Sums of squares for a spin-½ chain with XXZ, XZX and XZ terms

Each site n ∈ ℤ has a spin ½, with Pauli matrices Xₙ, Yₙ, Zₙ, and

H = Σₙ [XₙXₙ₊₁Zₙ₊₂ + 0.5 XₙZₙ₊₁Xₙ₊₂ + XₙZₙ₊₁].

Bound the ground-state energy per site, e, by writing H as a constant plus squares.

Bounds are rounded outwards (lower ones down, upper ones up), but values after ≈ are rounded to the nearest. Gaps come from the printed numbers.

Term by term, e ≥ −2.5. Anticommuting terms do better, with a term shared among its translates where that helps: (X₁Z₂ + 0.5X₂Z₃X₄)² = 1.25 and ((1/3)X₁X₂Z₃ + (1/3)X₂X₃Z₄ + (1/3)X₃X₄Z₅)² = 1/3, so e ≥ −√1.25 − √(1/3) ≥ −1.696.

A square A†A has a nonnegative mean, and a Pauli string's lies in [−1, 1]. Write ≃ for equality once summed over translates.
A = 3 + 2X₁Z₂X₃ + 2X₂X₃Z₄ has A†A = 17 + 12X₁Z₂X₃ + 12X₂X₃Z₄ ≃ 17 + 12X₁X₂Z₃ + 12X₁Z₂X₃.
B = 5 + 3X₁Z₂ + 3X₂Z₃ + 3X₂X₃Z₄ has B†B = 52 + 30X₁Z₂ + 30X₂Z₃ + 30X₂X₃Z₄ ≃ 52 + 60X₁Z₂ + 30X₁X₂Z₃.
The summand of H is then ≃ (1/24) A†A + (1/60) B†B − 63/40, so e ≥ −63/40 ≈ −1.5750.

A better choice:
C = 6 − 2X₃ + 2X₁Z₂ + X₂Z₃ + 4X₂Z₃X₄ has C†C = 61 − 24X₃ + 8X₄ + 24X₁Z₂ + 12X₂Z₃ − 8X₁Z₂X₃ + 48X₂Z₃X₄ ≃ 61 − 16X₁ + 36X₁Z₂ + 40X₁Z₂X₃.
D = 6 + 2X₂Z₃ + 2X₃Z₄ + 2X₁X₂Z₃ + 2X₂X₃Z₄ + 3X₃X₄Z₅ has D†D = 61 + 8X₁ + 8X₂ + 24X₂Z₃ + 24X₃Z₄ + 24X₁X₂Z₃ + 24X₂X₃Z₄ + 36X₃X₄Z₅ ≃ 61 + 16X₁ + 48X₁Z₂ + 84X₁X₂Z₃.
The summand of H is then ≃ (1/84) C†C + (1/84) D†D − 61/42 + (1/42) X₁Z₂X₃, so e ≥ −61/42 − 1/42 = −31/21 ≈ −1.4762.

Matrix-product states of bond dimension χ give e ≤ −1.321 (χ = 2), −1.336 (χ = 4) and −1.337 (χ = 8 to 32). From its unrounded means, the best has ⟨C†C⟩ = 3.42 and ⟨D†D⟩ = 7.6. With their weights these contribute 0.041 + 0.090 = 0.131 to its excess of about 0.139 over −31/21, and the leftover strings the rest. The best product state found has −1.059, which puts the correlation energy at about 0.278. Gaps to −1.337 below are fractions of that.

A semidefinite program finds the best squares built from all strings, of limited length, in a window of sites, with leftover terms of H bounded by their size:

most factors | most sites spanned | window | strings | e ≥ | gap | time
1 | 1 | 4 | 13 | −2.5 | 418% | 0.01 s
1 | 1 | 12 | 37 | −2.5 | 418% | 0.02 s
2 | 2 | 4 | 40 | −1.434 | 35% | 0.03 s
2 | 2 | 10 | 112 | −1.390 | 19% | 0.3 s
2 | 3 | 6 | 100 | −1.363 | 9.4% | 0.2 s
3 | 3 | 4 | 112 | −1.377 | 14% | 0.1 s
3 | 3 | 6 | 208 | −1.355 | 6.5% | 2 s
2 | 3 | 10 | 184 | −1.351 | 5.0% | 2 s

So −1.351 ≤ e ≤ −1.337. The lower bound comes from the row (2, 3, 10), by a separate certificate that is not printed. The row (2, 3, 6) falls from −1.363 to −1.380 when the squares may not use Xₙ anywhere, −1.375 without XₙZₙ₊₁, −1.374 without XₙYₙ₊₁, −1.370 without Zₙ, −1.370 without ZₙXₙ₊₁, −1.368 without YₙZₙ₊₁, −1.365 without XₙXₙ₊₁ and −1.364 without ZₙZₙ₊₁. Other strings, which it uses no more than these, were not tested.

uncertified mean | best row's optimum | trial state
XₙXₙ₊₁Zₙ₊₂ | −0.460 | −0.435
XₙZₙ₊₁Xₙ₊₂ | −0.682 | −0.675
XₙZₙ₊₁ | −0.550 | −0.564
Xₙ | 0.599 | 0.641